Ising model on the hyperkagome lattice, with J₁, J₂ and Y

The infinite hyperkagome lattice has sites (1,−1,−1), (2,0,−1), (−1,1,−1), (1,0,0), (0,1,0), (−1,2,0), (−1,−1,1), (0,0,1), (2,2,1), (0,−1,2), (2,1,2), (1,2,2), repeated with periods (4,0,0), (0,4,0) and (0,0,4), with metric R² = x² + y² + z². Each site has a spin σ = ±1, and H = Σ J σᵢσⱼ + Σ Y σᵢσⱼσₖσₗ, counting each pair once, with couplings labelled by symmetry class. Y acts on every image of the 4-site cluster (1,0,0), (0,1,0), (−1,2,0), (0,0,1) (2 per site).

class | R² | example | pairs per site
1 | 2 | (1,0,0) to (0,1,0) | 2
2 | 6 | (2,0,−1) to (0,1,0) | 2

Bound the ground-state energy per site, E₀, for (J₁, J₂, Y) = (−8, 4, 1), (6, 2, 1), (3, 3, 1) and (3, −2, −1).

With spatial averages C = ⟨σᵢσⱼ⟩ and U = ⟨σᵢσⱼσₖσₗ⟩, the energy per site is E = 2J₁C₁ + 2J₂C₂ + 2YU. An inequality that holds in every state of a small cluster can be averaged over all the cluster's symmetry images. That makes it a linear constraint on these moments in any configuration, periodic or not. Below, a, b, c, … are the values on a cluster's sites, in order, and brackets give the classes of their pairs. Each step adds a constraint that the last optimum violates, and minimizes E again. The steps were picked from a wider search, with the final certificate known.

For (−8, 4, 1), E = −16C₁ + 8C₂ + 2U. Term by term, E ≥ −26 at the moments (C₁, C₂, U) = (1, −1, −1).
On the triangle a (2,0,−1), b (1,0,0), c (0,1,0) [ab, bc in class 1; ac in 2], ⟨(a−b+c)²⟩ = 3 − 4C₁ + 2C₂ ≥ 1, as the sum is odd, so L₁ = 1 − 2C₁ + C₂ ≥ 0. It was −2 at the last optimum; now linear programming gives E ≥ −10 at (1, 1, −1).
On the 4-site cluster a (1,0,0), b (0,1,0), c (−1,2,0), d (0,0,1), add these lines, whose means follow the arrows:
  −(ad + bc) → −2C₁
  abcd → U
Over 2⁴ states the least sum is −1, so L₂ = 1 − 2C₁ + U ≥ 0. It was −2, but (0, −1, −1) still reaches −10.
On the sites of L₂, add:
  ab → C₁
  cd → C₂
  abcd → U
Over 2⁴ states the least sum is −1, so L₃ = 1 + C₁ + C₂ + U ≥ 0. It was −1; now E ≥ −46/5 at (1/5, −3/5, −3/5).
The certificate is E + 46/5 = (36/5)L₁ + (6/5)L₂ + (4/5)L₃, in which no term is negative. From above, a search of periodic cells suggests σ = −1 only at (0,3,−6), (1,−1,−5), (2,0,−5), (1,3,−5), (1,−2,−2), (4,−1,−2), (2,5,−2), (1,−1,−1), (−5,−2,0), (7,−2,0), (1,0,0), (5,0,0), (0,1,0), (4,1,0), (−5,2,0), (3,2,0), (7,2,0), (1,4,0), (5,4,0), (0,5,0), (2,−2,1), (6,−2,1), (−5,−1,1), (7,−1,1), (0,0,1), (2,2,1), (6,2,1), (3,3,1), (7,3,1), (0,4,1), (1,−2,2), (2,1,2), (1,2,2), (−2,5,2), (2,5,2), (−6,0,3), (−1,1,3), (3,1,3), (−2,4,3), (−1,5,3), (3,5,3), (0,1,4), (0,0,5), (1,−2,6), (0,−1,6), (1,2,6), (0,3,6), (1,3,7), with periods (4,0,4), (0,8,0), (8,4,−8) (96-site cell). Per cell 72 of 192 and 144 of 192 pairs are antiparallel, and the moments are (1/4, −1/2, −1/2), so −46/5 ≤ E₀ ≤ −9. The gap, (4/5)·(1/4) = 1/5, comes from L₃ = 1/4. The search did not close it.
Relative to the ordering energy (a uniformly random configuration’s energy minus this one’s), 9, the gap went 189%, 11%, 11%, 2.2%, and dropping one constraint widens it to 144% (L₁), 11% (L₂) or 11% (L₃). The simpler choice of σ = −1 only at (0,1,−4), (3,2,−4), (2,2,−3), (1,2,−2), (1,3,−1), (1,0,0), (0,1,0), (0,0,1), (2,2,1), (2,1,2), (1,2,2), (3,1,3), (0,1,4), (0,0,5), (1,2,6), (0,3,6), (3,1,7), (1,3,7), with periods (4,0,0), (0,4,0), (0,0,12) (36-site cell) has moments (1/9, −7/9, −1/3), so the certificate's nonzero term is L₂ = 4/9, and it lies (6/5)·(4/9) = 8/15 above the lower bound.

For (6, 2, 1), E = 12C₁ + 4C₂ + 2U. With L₁ to L₃, E ≥ −14 at (−1, −1, 1).
On the sites of L₁, (a+b+c)² ≥ 1 gives L₄ = 1 + 2C₁ + C₂ ≥ 0. It was −2; now E ≥ −10 at (−1, 1, −1).
On (1,0,0), (0,1,0), (0,0,1) [all pairs in class 1], (a+b+c)² ≥ 1 gives L₅ = 1 + 3C₁ ≥ 0. It was −2; now E ≥ −6 at (−1/3, −1/3, −1/3).
The certificate is E + 6 = 2L₃ + 2L₄ + 2L₅. Take σ = −1 only where z ≡ 0 mod 2 (12-site cell). Per cell 16 of 24 and 16 of 24 pairs are antiparallel, which matches the optimum, so E₀ = −6.
Relative to the ordering energy, 6, the gap went 133%, 67%, 0, and dropping one constraint reopens it to 22% (L₃), 22% (L₄) or 67% (L₅). For general couplings the multipliers are 2Y on L₃, 2J₂ − 2Y on L₄ and (2J₁ − 4J₂ + 2Y)/3 on L₅. Varying J₂ alone, the proof holds for 1 ≤ J₂ ≤ 7/2. Above 7/2 the structure is beaten by σ = −1 only at (1,0,0), (0,0,1), (2,2,1), (3,3,1), (2,1,2), (2,0,3), with periods (4,0,0), (0,4,0), (0,0,4) (12-site cell), with moments (0, −1, 0).

For (3, 3, 1), E = 6C₁ + 6C₂ + 2U. With L₁ to L₅, E ≥ −6 at (0, −1, 0).
The certificate is E + 6 = 2L₃ + 2L₄ + 2(1 + C₂). Take σ = −1 only at (1,0,0), (0,0,1), (2,2,1), (3,3,1), (2,1,2), (2,0,3), with periods (4,0,0), (0,4,0), (0,0,4) (12-site cell). Per cell 12 of 24 and 24 of 24 pairs are antiparallel, which matches the optimum, so E₀ = −6.
Relative to the ordering energy, 6, dropping one constraint reopens the gap to 33% (L₃) or 22% (L₄). As C₁ = (1/2)L₄ − (1/2)(1 + C₂), any configuration within ε of E₀ has −(1/4)ε ≤ C₁ ≤ (1/4)ε.

For (3, −2, −1), E = 6C₁ − 4C₂ − 2U. With L₁ to L₅, E ≥ −8 at (−1/3, 1, 1).
On the sites of L₂, add:
  ab → C₁
  −cd → −C₂
  −abcd → −U
Over 2⁴ states the least sum is −1, so L₆ = 1 + C₁ − C₂ − U ≥ 0. It was −4/3; now E ≥ −16/3 at (−1/3, 1, −1/3).
The certificate is E + 16/3 = (4/3)L₅ + 2L₆ + 2(1 − C₂). Take σ = +1 only where x + 2y ≡ 0, 3 mod 4 (12-site cell). Per cell 16 of 24 and 0 of 24 pairs are antiparallel, which matches the optimum, so E₀ = −16/3.
Relative to the ordering energy, 16/3, the gap went 50%, 0, and dropping one constraint reopens it to 50% (L₅) or 50% (L₆). For general couplings the multipliers are (2J₁ + 2Y)/3 on L₅, −2Y on L₆ and 2Y − 2J₂ on (1 − C₂). Varying Y alone, the proof holds for −2 ≤ Y ≤ 0. Below −2 the structure is beaten by σ = −1 only where 2x + z ≡ 2, 3 mod 4 (12-site cell), with moments (−1/3, −1/3, 1).

The searches whose results were kept took 1 s.